Lowest level of a polyomino of 13 squares with free and hard walls

· A B · ·
C D E · ·
F G H I J
K L M · ·

In the union of these 13 unit squares, a particle has the energy ∫|∇ψ|² + ∮αψ², so that ∂ψ/∂n + αψ = 0 on the boundary. Here α = ∞ (hard, ψ = 0) along the top of AB, the bottom of IJ and the right of J; and α = 0 (free, or Neumann) on every other wall. Bound the lowest eigenvalue λ, in the continuum. How does λ respond to a change of one wall?

Bounds are rounded outwards (lower ones down, upper ones up). Gaps come from the printed bounds.

Along a straight run of squares, the energy per unit probability is at least the lowest level of an interval with the same length and end coefficients.

direction | runs | length | α at the ends | level ≥
along x | AB | 2 | 0, 0 | 0
along x | CDE, KLM | 3 | 0, 0 | 0
along x | FGHIJ | 5 | 0, ∞ | 0.098
along y | ADGL, BEHM | 4 | 0, ∞ | 0.154
along y | CFK | 3 | 0, 0 | 0
along y | I, J | 1 | 0, ∞ | 2.467

No square's two runs are cheaper than C's, so slicing gives only λ ≥ 0.

From above, try a piecewise bilinear ψ with these corner values:

 ·  0  0  0  ·  ·
16 11  7  6  ·  ·
17 15 10  6  1  0
19 17 12  0  0  0
20 18 12 10  ·  ·

Summed over A to M, ∫|∇ψ|² = (526 + 256 + 120 + 196 + 60 + 48 + 174 + 472 + 136 + 4 + 30 + 184 + 544)/6 = 1375/3 and ∫ψ² = (988 + 508 + 7890 + 4258 + 1920 + 10428 + 6648 + 1984 + 172 + 4 + 12336 + 7924 + 2848)/36 = 14477/9. So λ ≤ 4125/14477 ≤ 0.2850.

Hersch's method gives each shared edge its own number p, and adds p∫ψ² over that edge to the energy on one side and −p∫ψ² on the other, which changes nothing in total. Each square then separates into intervals with these Robin coefficients at their ends (α at walls), and λ is at least the lowest square's level. The table gives each interval's two coefficients and its ground state, with rounded constants and coordinates measured within the square, and adds up the exact levels, each rounded down.

square | x ends: ground state | y ends: ground state | level ≥
A | (0, 0.26): cos(0.489x) | (−1.02, ∞): sinh(0.245(1−y)) | 0.238 − 0.061 = 0.177
B | (−0.26, 0): cosh(0.533(1−x)) | (−0.84, ∞): sin(0.682(1−y)) | −0.285 + 0.464 = 0.179
C | (0, 0.4): cos(0.593x) | (−0.16, 0): cosh(0.411(1−y)) | 0.351 − 0.169 = 0.182
D | (−0.4, 0.32): cosh(0.462(1−x) + 0.85) | (−0.26, 1.02): sin(0.627(1−y) + 0.55) | −0.214 + 0.392 = 0.178
E | (−0.32, 0): cosh(0.598(1−x)) | (−0.09, 0.84): cos(0.732y + 0.12) | −0.358 + 0.535 = 0.177
F | (0, 0.13): cos(0.353x) | (−0.09, 0.16): cos(0.233y + 0.37) | 0.124 + 0.054 = 0.178
G | (−0.13, 0.24): cos(0.276x + 0.44) | (−0.12, 0.26): cos(0.322y + 0.36) | 0.075 + 0.103 = 0.178
H | (−0.24, 1.51): sin(0.793(1−x) + 0.48) | (−0.44, 0.09): cosh(0.663(1−y) + 0.14) | 0.629 − 0.440 = 0.189
I | (−1.51, 1.66): sinh(1.50(1−x) + 1.5) | (∞, 0): sin(πy/2) | −2.258 + 2.467 = 0.209
J | (−1.66, ∞): sinh(1.50(1−x)) | (∞, 0): sin(πy/2) | −2.261 + 2.467 = 0.206
K | (0, 0.1): cos(0.311x) | (0, 0.09): cos(0.296y) | 0.096 + 0.087 = 0.183
L | (−0.1, 0.19): cos(0.263x + 0.36) | (0, 0.12): cos(0.340y) | 0.068 + 0.115 = 0.183
M | (−0.19, 0): cosh(0.450(1−x)) | (0, 0.44): cos(0.618y) | −0.203 + 0.382 = 0.179

Hence λ ≥ 0.177, set by A and E. Subdividing tightens this. Each row below uses the optimal p on its grid for the lower bound, and Rayleigh–Ritz with piecewise biquadratic functions for the upper one. Graded parts grow as 1:3:5:… from both ends.

parts per side | numbers p | functions | lower | upper | gap/upper | time
1 | 17 | 59 | 0.182 | 0.247 | 26% | 8 ms
2 equal | 86 | 223 | 0.196 | 0.238 | 18% | 30 ms
4 graded | 380 | 863 | 0.210 | 0.230 | 8.7% | 50 ms
8 graded | 1592 | 3391 | 0.2181 | 0.2261 | 3.5% | 0.2 s
16 graded | 6512 | 13439 | 0.2215 | 0.2248 | 1.5% | 0.8 s

With a single wall changed, the same two methods give these enclosures of λ, for seven of the ten walls.

wall | α | lower | upper
top of AB | ∞ → 0 | 0.0913 | 0.0947
right of J | ∞ → 0 | 0.2202 | 0.2250
bottom of IJ | ∞ → 0 | 0.1455 | 0.1457
left of A | 0 → ∞ | 0.270 | 0.281
left of CFK | 0 → ∞ | 0.689 | 0.704
right of M | 0 → ∞ | 0.2974 | 0.2978
top of IJ | 0 → ∞ | 0.2426 | 0.2486